The order of the levels of a one-electron model of Sr⁵⁺

In the continuum in three dimensions, H = −½∇² + V(r) in atomic units, with V(r) = −(6 + 32/(1 + 3.5(e^(1.4r) − 1)))/r. The parameters are round model values. A level's label starts with its number of radial nodes plus ℓ + 1. In what order do the bound levels come, as 33 spin-½ particles fill them, and how short a proof does each step have?

Bounds are rounded outwards (lower ones down, upper ones up), and each staircase's heights away from the curve that it bounds, sometimes with an extra margin. Gaps between levels come from the printed numbers.

At a fixed energy ε, w = √r times the radial function obeys w″ = Qw in the variable ln r, with Q = (ℓ + ½)² + 2r²(V − ε). By Sturm's theorem its zeros count the sector's levels below ε, and raising Q can only remove zeros. So a staircase above Q can prove that one level is below ε, and a staircase below Q that the next is above. The table lists consecutive levels from a validated integration, leaving out the deepest, with the running number of states. It then gives the gap to the next level, between the middles of their intervals and relative to the lower one's binding energy, a separating ε, and the fewest steps found for the two staircases, with at most 60 each and round radii.

level | E between | states | gap | ε | steps
2s | −85.64 and −85.63 | 4 | 7.4% | – | none found
2p | −79.32 and −79.31 | 10 | 77% | −49 | 7 + 6
3s | −18.54 and −18.53 | 12 | 13% | – | none found
3p | −16.13 and −16.12 | 18 | 28% | −13 | 20 + 16
3d | −11.68 and −11.67 | 28 | 56% | −8 | 8 + 15
4s | −5.139 and −5.138 | 30 | 16% | – | none found
4p | −4.341 and −4.340 | 36 | 31% | −3.4 | 19 + 21
4d | −3.004 and −3.003 | 46 | 32% | −2.5 | 17 + 28
5s | −2.046 and −2.045 | 48 | 13% | – | none found
5p | −1.781 and −1.780 | 54 | – | – | –
In this model the 33 particles leave three places free in 4p.

Three of these pairs of staircases are written out below. On a step of height ±k², let a be k times its length in ln r. Then y = w′/w becomes k(y + k tanh a)/(k + y tanh a) for +k², and k(y − k tan a)/(k + y tan a) for −k². A finite first step starts w at y = k, and the last step adds a zero if it's entered with y < −k. A wall is an infinitely high step, which starts w at zero or ends the count. Each row gives the radius where a step ends, its height (proved in interval arithmetic), a, the new y and the zeros so far. The proof itself uses unrounded a and y.

For 2p < −49, Q = 2.25 − 12r + 98r² − 128r/(7e^(1.4r) − 5), and a staircase above Q must give at least one zero:
r | height | a | y | zeros
0.035 | 2.26 | – | 1.503 | 0
0.064 | 0.05 | 0.1350 | 0.8062 | 0
0.095 | −1.2 | 0.4327 | 0.2241 | 0
0.21 | −2.06 | 1.139 | −2.157 | 0
0.285 | 0.08 | 0.08637 | −6.217 | 0
0.49 | 12.86 | 1.943 | 4.180 | 1
∞ | wall | – | – | 1

For 3s > −49, Q = 0.25 − 12r + 98r² − 128r/(7e^(1.4r) − 5), and a staircase below Q must give at most two zeros:
r | height | a | y | zeros
0.0022 | 0.08 | – | 0.2828 | 0
0.0061 | −0.2 | 0.4561 | 0.04842 | 0
0.0125 | −0.64 | 0.5740 | −0.4512 | 0
0.0245 | −1.39 | 0.7934 | −2.698 | 0
0.36 | −4.63 | 5.783 | −0.9024 | 2
∞ | 1.63 | – | k ≈ 1.277 | 2

For 3p < −13, Q = 2.25 − 12r + 26r² − 128r/(7e^(1.4r) − 5), and a staircase above Q must give at least two zeros:
r | height | a | y | zeros
0.0175 | 2.26 | – | 1.503 | 0
0.029 | 1.02 | 0.5101 | 1.164 | 0
0.039 | 0.31 | 0.1650 | 0.9352 | 0
0.048 | −0.26 | 0.1059 | 0.7373 | 0
0.058 | −0.73 | 0.1617 | 0.5242 | 0
0.069 | −1.22 | 0.1918 | 0.2835 | 0
0.081 | −1.71 | 0.2097 | 0.005033 | 0
0.094 | −2.2 | 0.2208 | −0.3276 | 0
0.11 | −2.67 | 0.2568 | −0.7988 | 0
0.13 | −3.2 | 0.2988 | −1.565 | 0
0.24 | −3.76 | 1.189 | 6.332 | 1
0.39 | −5.52 | 1.141 | 0.1761 | 1
0.45 | −4.95 | 0.3184 | −0.5431 | 1
0.51 | −4.13 | 0.2544 | −1.151 | 1
0.58 | −2.85 | 0.2171 | −1.794 | 1
0.66 | −1.03 | 0.1311 | −2.514 | 1
0.76 | 1.79 | 0.1888 | −3.486 | 1
0.92 | 7.44 | 0.5211 | −5.612 | 1
1.3 | 26.24 | 1.771 | 22.89 | 2
∞ | wall | – | – | 2

For 3d > −13, Q = 6.25 − 12r + 26r² − 128r/(7e^(1.4r) − 5), and a staircase below Q must give no zeros:
r | height | a | y | zeros
0.072 | 2.16 | – | 1.470 | 0
0.098 | 1.18 | 0.3349 | 1.267 | 0
0.12 | 0.5 | 0.1432 | 1.090 | 0
0.14 | −0.02 | 0.02180 | 0.9304 | 0
0.16 | −0.46 | 0.09057 | 0.7726 | 0
0.185 | −0.9 | 0.1377 | 0.5760 | 0
0.21 | −1.25 | 0.1417 | 0.3880 | 0
0.24 | −1.54 | 0.1657 | 0.1715 | 0
0.4 | −1.81 | 0.6872 | −0.8443 | 0
0.46 | −1.45 | 0.1683 | −1.191 | 0
0.53 | −0.84 | 0.1298 | −1.578 | 0
0.61 | 0.2 | 0.06287 | −1.991 | 0
0.71 | 1.78 | 0.2025 | −2.458 | 0
0.86 | 4.3 | 0.3975 | −3.031 | 0
1.6 | 9.15 | 1.878 | −3.315 | 0
∞ | 50.23 | – | k ≈ 7.087 | 0

For 3d < −8, Q = 6.25 − 12r + 16r² − 128r/(7e^(1.4r) − 5), and a staircase above Q must give at least one zero:
r | height | a | y | zeros
0.093 | 6.26 | – | 2.502 | 0
0.15 | 1.27 | 0.5387 | 1.461 | 0
0.21 | −0.47 | 0.2307 | 0.8663 | 0
0.28 | −1.68 | 0.3729 | 0.2848 | 0
0.54 | −2.54 | 1.047 | −1.889 | 0
0.75 | −0.14 | 0.1229 | −5.141 | 0
1.35 | 15.03 | 2.279 | 4.504 | 1
∞ | wall | – | – | 1

For 4s > −8, Q = 0.25 − 12r + 16r² − 128r/(7e^(1.4r) − 5), and a staircase below Q must give at most three zeros:
r | height | a | y | zeros
0.00185 | 0.11 | – | 0.3317 | 0
0.0044 | −0.08 | 0.2451 | 0.2018 | 0
0.008 | −0.34 | 0.3486 | −0.009024 | 0
0.013 | −0.69 | 0.4033 | −0.3651 | 0
0.0195 | −1.12 | 0.4291 | −1.009 | 0
0.0295 | −1.74 | 0.5461 | −3.381 | 0
0.073 | −3.94 | 1.798 | 0.6208 | 1
0.097 | −4.88 | 0.6279 | −0.8163 | 1
0.13 | −5.94 | 0.7137 | −4.122 | 1
0.7 | −9.05 | 5.065 | 0.8590 | 3
0.86 | −6.88 | 0.5399 | −0.5961 | 3
1.05 | −4.25 | 0.4115 | −1.712 | 3
1.3 | −0.01 | 0.02136 | −2.702 | 3
3.7 | 7.33 | 2.832 | −1.475 | 3
∞ | 174.5 | – | k ≈ 13.21 | 3